Testing whether energies add for a linear rotor in an axial field

(a) A linear rotor has H = L² + V with V = cos²θ − 6 cos⁴θ, in units of its rotational constant. E₀ is its lowest energy. The ground state has no node, so work among functions of θ alone. Here ∇²ψ = ψ″ + ψ′ cot θ, with weight sin θ. With c = cos θ ∈ [−1, 1], V = c² − 6c⁴. Let e₁ and e₂ be the corresponding energies with V replaced by V₁ = c² and by V₂ = −6c⁴. Prove or refute the claim E₀ ≥ e₁ + e₂.
(b) As in (a), with V = 10 cos²θ − 6 cos⁴θ (which becomes 10c² − 6c⁴), V₁ = −6c⁴ and V₂ = 10c².

Bounds are rounded outwards (lower ones down, upper ones up). Percentages and bounds on e₁ + e₂ come from the rounded numbers as printed.

(a) Adding the two Hamiltonians counts the kinetic energy twice, so the claim is not automatic. For real W(θ), integrating ‖ψ′ + Wψ‖² by parts gives H = A†A + U, with A = d/dθ + W and U = V + div W − W², where div W = W′ + W cot θ. As A†A ≥ 0, H ≥ inf U, and a number lies under U if the difference can be written with no negative term.

For V₁. Take ψ = 1 − c²/6, so that ψ′ = (c/3) sin θ. Averaging over the normalized measure, ⟨cⁿ⁺²⟩/⟨cⁿ⟩ = (n + 1)/(n + 3) and odd moments vanish, so ⟨c²⟩ = 1/3, ⟨c⁴⟩ = 1/5 and ⟨c⁶⟩ = 1/7. Then
  norm = ⟨c⁴/36 − c²/3 + 1⟩ = 1/180 − 1/9 + 1 = 161/180
  kinetic = ⟨−c⁴/9 + c²/9⟩ = −1/45 + 1/27 = 2/135
  potential = ⟨c⁶/36 − c⁴/3 + c²⟩ = 1/252 − 1/15 + 1/3 = 341/1260
and e₁ ≤ (2/135 + 341/1260)/(161/180) = 1079/3381 < 0.320.

For V₂. Take ψ = 1 + 3c²/2, so that ψ′ = −3c sin θ. Averaging over the normalized measure, ⟨cⁿ⁺²⟩/⟨cⁿ⟩ = (n + 1)/(n + 3) and odd moments vanish, so ⟨c²⟩ = 1/3, ⟨c⁴⟩ = 1/5, ⟨c⁶⟩ = 1/7 and ⟨c⁸⟩ = 1/9. Then
  norm = ⟨9c⁴/4 + 3c² + 1⟩ = 9/20 + 1 + 1 = 49/20
  kinetic = ⟨−9c⁴ + 9c²⟩ = −9/5 + 3 = 6/5
  potential = ⟨−27c⁸/2 − 18c⁶ − 6c⁴⟩ = −3/2 − 18/7 − 6/5 = −369/70
and e₂ ≤ (6/5 − 369/70)/(49/20) = −570/343 < −1.661.

For V. With W = (bc³ + ac) sin θ, U = b²c⁸ + (2ab − b²)c⁶ + (a² − 2ab + 5b − 6)c⁴ + (−a² + 3a − 3b + 1)c² − a, and inf U is largest near a = 1.26 and b = 0.702. For W = (11c³/16 + 5c/4) sin θ,
  div W = 55c⁴/16 + 27c²/16 − 5/4 and W² = −121c⁸/256 − 319c⁶/256 + 5c⁴/32 + 25c²/16
  U = 121c⁸/256 + 319c⁶/256 − 87c⁴/32 + 9c²/8 − 5/4
  U + 2571/2000 = (c² − 4/5)²(121c⁴/256 + 2563c²/1280 + 21/1600) + (271/1600)(c² − 2/5)² ≥ 0
so E₀ ≥ −2571/2000 > −1.286.

So e₁ + e₂ ≤ −1.341 < −1.286 ≤ E₀, and the claim is true here. Numerically (uncertified) e₁ ≈ 0.3190, e₂ ≈ −1.7046 and E₀ ≈ −1.1951, so the sum is off by 5.0% of the zero-point energy (3.80).

(b) For V₁. Take ψ = 1 + 2c², so that ψ′ = −4c sin θ. Averaging over the normalized measure, ⟨cⁿ⁺²⟩/⟨cⁿ⟩ = (n + 1)/(n + 3) and odd moments vanish, so ⟨c²⟩ = 1/3, ⟨c⁴⟩ = 1/5, ⟨c⁶⟩ = 1/7 and ⟨c⁸⟩ = 1/9. Then
  norm = ⟨4c⁴ + 4c² + 1⟩ = 4/5 + 4/3 + 1 = 47/15
  kinetic = ⟨−16c⁴ + 16c²⟩ = −16/5 + 16/3 = 32/15
  potential = ⟨−24c⁸ − 24c⁶ − 6c⁴⟩ = −8/3 − 24/7 − 6/5 = −766/105
and e₁ ≤ (32/15 − 766/105)/(47/15) = −542/329 < −1.64.

For V₂. Take ψ = 1 − 3c²/4, so that ψ′ = (3c/2) sin θ. Averaging over the normalized measure, ⟨cⁿ⁺²⟩/⟨cⁿ⟩ = (n + 1)/(n + 3) and odd moments vanish, so ⟨c²⟩ = 1/3, ⟨c⁴⟩ = 1/5 and ⟨c⁶⟩ = 1/7. Then
  norm = ⟨9c⁴/16 − 3c²/2 + 1⟩ = 9/80 − 1/2 + 1 = 49/80
  kinetic = ⟨−9c⁴/4 + 9c²/4⟩ = −9/20 + 3/4 = 3/10
  potential = ⟨45c⁶/8 − 15c⁴ + 10c²⟩ = 45/56 − 3 + 10/3 = 191/168
and e₂ ≤ (3/10 + 191/168)/(49/80) = 2414/1029 < 2.35.

For V. With W = ac sin θ, U = (a² − 6)c⁴ + (−a² + 3a + 10)c² − a, and inf U is largest near a = −1.33. For W = −(4c/3) sin θ,
  div W = 4/3 − 4c² and W² = 16c²/9 − 16c⁴/9
  U = −38c⁴/9 + 38c²/9 + 4/3
  U − 4/3 = 38c²/9 − 38c⁴/9 = (38/9)c²(1 − c²) ≥ 0
so E₀ ≥ 4/3 > 1.33.

So e₁ + e₂ ≤ 0.71 < 1.33 ≤ E₀, and the claim is true here. Numerically (uncertified) e₁ ≈ −1.705, e₂ ≈ 2.305 and E₀ ≈ 1.806, so the sum is off by 67% of the zero-point energy.